A stack of three layers of electrons and holes

Fermions with the Coulomb interaction fill parallel planes, each with density 1/(πr_s²) and a neutralizing background in that plane, with no tunnelling. In Hartree units, we bound the ground-state energy per particle, ε, for d = 2, 3 and 8.

Layer | Height z | Charge | r_s | Flavours | Principal masses
1 | 0 | −1 | 6 | 2 | 1
2 | d | 1 | 3 | 6 | 5
3 | 3d | −1 | 3 | 2 | 5, 20

Bounds on ε are rounded outwards (lower ones down, upper ones up). Gaps and the trial's gain come from the printed numbers.

A layer with ν flavours has kinetic energy at least t = 1/(ν m r_s²), and its Fermi sea has the exchange energy −8/(3π√ν r_s), with m the masses' geometric mean and exchange reduced by the ellipse. From above, each layer is independently a sea, a polarized sea or a crystal (a polarized determinant of Gaussians on a triangular lattice). Let x be its share of the particles.

Layer | Share x | t | Exchange | Best state | Kinetic | Potential
1 | 1/9 | 0.01389 | −0.100 | crystal | 0.0352 | −0.1530
2 | 4/9 | 0.00370 | −0.116 | crystal | 0.0445 | −0.3313
3 | 4/9 | 0.00556 | −0.194 | crystal | 0.0329 | −0.3377
So Σxt = 0.00566 and ε ≤ −0.276.

From below (Onsager, Lieb–Narnhofer), smear each charge of layer i, and its background, over a ball of radius Rᵢ, and let zᵢⱼ be the layers' distances. By Newton's theorem that can only lower repulsion, and leaves attraction alone if Rᵢ + Rⱼ ≤ zᵢⱼ. The smeared energy is positive, once the self-energies 3x/(5R) are added. A sheet's potential is −2πn|z|, so unsmearing the backgrounds costs xᵢ⟨|zᵢⱼ + h − h′| − zᵢⱼ⟩/r_s,j² for each ordered pair of layers, h and h′ being heights in their balls. Within a layer that's 18xR/(35r_s²). For hollow shells 3/5 and 18/35 become 1/2 and 2/3.

d = 2 | 1 | 2 | 3
R | 0.72 | 1.28 | 2.72
R/r_s | 0.12 | 0.43 | 0.91
self-energy | 0.09259 | 0.20833 | 0.09804
own background | 0.00114 | 0.03251 | 0.06908
Opposite charges about touch for 1–2 (0.72 + 1.28 ≤ 2) and 2–3 (1.28 + 2.72 ≤ 4). No two layers' balls overlap. So ε ≥ 0.00566 − 0.39896 − 0.10273, which certifies −0.497.

d = 3 | 1 | 2 | 3
R | 1.13 | 1.87 | 3.24
R/r_s | 0.19 | 0.62 | 1.1
self-energy | 0.05900 | 0.14260 | 0.08230
own background | 0.00179 | 0.04749 | 0.08229
Opposite charges about touch for 1–2 (1.13 + 1.87 ≤ 3). No two layers' balls overlap. So ε ≥ 0.00566 − 0.28390 − 0.13157, which certifies −0.410.

d = 8 | 1 | 2 | 3
R | 4.8 | 3.2 | 3.2
R/r_s | 0.80 | 1.1 | 1.1
self-energy | 0.01389 | 0.08333 | 0.08333
own background | 0.00762 | 0.08127 | 0.08127
Opposite charges about touch for 1–2 (4.8 + 3.2 ≤ 8). No two layers' balls overlap. So ε ≥ 0.00566 − 0.18055 − 0.17016, which certifies −0.346.

ε ≥ | d = 2 | d = 3 | d = 8
equal shells | −0.563 (R = 1) | −0.430 (R = 1.5) | −0.363 (R = 2.7)
unequal shells | −0.460 | −0.397 | −0.358
unequal balls | −0.497 | −0.410 | −0.346
best gap/0.282, the trial's gain over Σxt | 65% | 43% | 25%